Temple's bound with a proved gap for a 10-site piece of the triangular lattice in the Hubbard model

The sites, with one orbital each, lie on a triangular grid:

     1   2
   3       4   5
 6   7   8   9
          10

The 14 nearest-neighbour bonds are 1–2, 4–5, 6–7–8–9–10, 1–3, 2–4, 3–6, 3–7, 4–8, 4–9, 5–9 and 8–10. The Hamiltonian is H = −t Σ hᵢⱼ + U Σ nᵢ↑nᵢ↓, where hᵢⱼ = Σσ (c†ᵢσ cⱼσ + h.c.) hops along a bond. Here t = 1 and U = 1.5, so energies are in units of t.

With seven electrons and total spin 1/2, this finite lattice model has 13,860 multiplets, with energies E₀ ≤ E₁ ≤ …. We bound E₀ from both sides, using only products of the Hamiltonian with vectors.

Bounds are rounded outwards: lower ones (including Temple's ρ) down, and upper ones (the mean energies) up. Differences and percentages come from the printed numbers.

Temple's inequality says that a state with mean energy m and variance σ² gives E₀ ≥ m − σ²/(ρ − m), provided that m < ρ ≤ E₁. It follows from ⟨(H − E₀)(H − ρ)⟩ ≥ 0. A Ritz value for E₁ is an upper bound, so it can't serve as ρ. But the repulsion is positive, so no level Eⱼ falls as U grows, and at U = 0 all are known. The one-electron levels are −3.1460, −2.1743, −1.3186, −0.4854, 0, 0.6672, 1.1998, 1.4665, 1.5948 and 2.1959. Listing their occupations from the lowest up, the free doublets begin:

level | occupations | energy
E₀ | 2221 | −13.7632
E₁ | 22201 | −13.2778
E₂ | 2212 | −12.9300
E₃ | 222001 | −12.6106
E₄–E₅ | 22111 | −12.4446
E₆ | 2220001 | −12.0780
E₇ | 2122 | −12.0743
E₈ | 22102 | −11.9592
E₉ | 22200001 | −11.8113
E₁₀–E₁₁ | 221101 | −11.7774
E₁₂ | 222000001 | −11.6830
E₁₃ | 22021 | −11.6114
E₁₄–E₁₅ | 21211 | −11.5889
E₁₆–E₁₇ | 221011 | −11.2920
E₁₈–E₁₉ | 2211001 | −11.2448
E₂₀ | 22012 | −11.1260

The free E₁ gives ρ = −13.278, but at U = 1.5 the best trial state has m = −12.22779608, which is above it. So start from E₂₀ ≥ −11.126 and raise U in steps, with the start and the steps planned from the numerical low spectrum up to the final U. Eⱼ ≥ x means that at most j levels lie below x, so finding i of them in a window under x leaves at most j − i below the window, there and at all larger U. Residuals verify each value to 10⁻⁴ (0.8 s in all, without the planning).

U | known | eigenvalues found below that | conclusion
0.05 | E₂₀ ≥ −11.126 | −11.1808, −11.1846, −11.2268, −11.2311 | E₁₆ ≥ −11.232
0.25 | E₁₆ ≥ −11.232 | −11.2668, −11.2852, −11.3029, −11.3751, −11.4756, −11.4804, −11.5059, −11.6626, −11.7619, −11.7806 | E₆ ≥ −11.781
0.55 | E₆ ≥ −11.781 | −11.7881, −11.8061, −11.9695 | E₃ ≥ −11.970
0.85 | E₃ ≥ −11.970 | −12.0102 | E₂ ≥ −12.011
1.1 | E₂ ≥ −12.011 | −12.0367 | E₁ ≥ −12.037

So ρ = −12.037 is valid at U = 1.5, whereas such a chain from E₁₃ or E₁₆ is estimated to end near −12.29 or −12.09. The trial states are Lanczos vectors grown from the free ground doublet, which has Σ⟨nᵢ↑nᵢ↓⟩ = 0.1697 + 0.1813 + 0.1258 + 0.1242 + 0.0711 + 0.0941 + 0.1284 + 0.1167 + 0.0922 + 0.0838 = 1.1873, and so m ≈ −13.7632 + 1.5×1.1873. The tridiagonal matrix begins with −11.98, −5.40, −3.27, −1.17, −0.48 on its diagonal and 1.21, 2.46, 4.30, 5.04 beside it. Lehmann's bound is Temple's for the vector of the same Krylov space that makes it highest. Widths are shares of the 0.246 that m gains in all.

Lanczos steps | m ≥ E₀ | σ² | ρ − m | Temple | width | Lehmann | width
0 | −11.982 | 1.45 | −0.055 | no bound | – | no bound | –
1 | −12.196 | 0.184 | 0.159 | −13.36 | 473% | −13.25 | 428%
2 | −12.2187 | 0.0514 | 0.1817 | −12.51 | 118% | −12.44 | 90%
3 | −12.224 | 0.0169 | 0.187 | −12.315 | 37% | −12.288 | 26%
4 | −12.2264 | 0.00717 | 0.1894 | −12.265 | 16% | −12.250 | 9.6%
6 | −12.2274 | 0.00111 | 0.1904 | −12.2333 | 2.4% | −12.2310 | 1.5%
8 | −12.22767 | 0.000355 | 0.19067 | −12.2296 | 0.78% | −12.22850 | 0.34%
10 | −12.227749 | 0.000144 | 0.190749 | −12.22851 | 0.31% | −12.22803 | 0.11%
12 | −12.22778 | 0.000064 | 0.19078 | −12.22812 | 0.14% | −12.22789 | 0.045%
15 | −12.22779608 | 0.0000124 | 0.19079608 | −12.227862 | 0.027% | −12.227821 | 0.010%

Taking E₀ ≈ −12.22779608, after two steps the upper bound is off by 0.0091 and Temple's by 0.28. The inequality allows the admixed states to sit at ρ, 0.191 above E₀, while their typical excitation energy σ²/(m − E₀) is 0.0514/0.0091 ≈ 5.6. The numerical E₁ ≈ −11.656 in place of ρ would narrow Temple's last bracket by a factor of 3.00. Temple's last bound is −12.227862, and Lehmann's best gives −12.227821 ≤ E₀ ≤ −12.22779608. This doublet is nondegenerate, with the next at least 0.19079608 higher.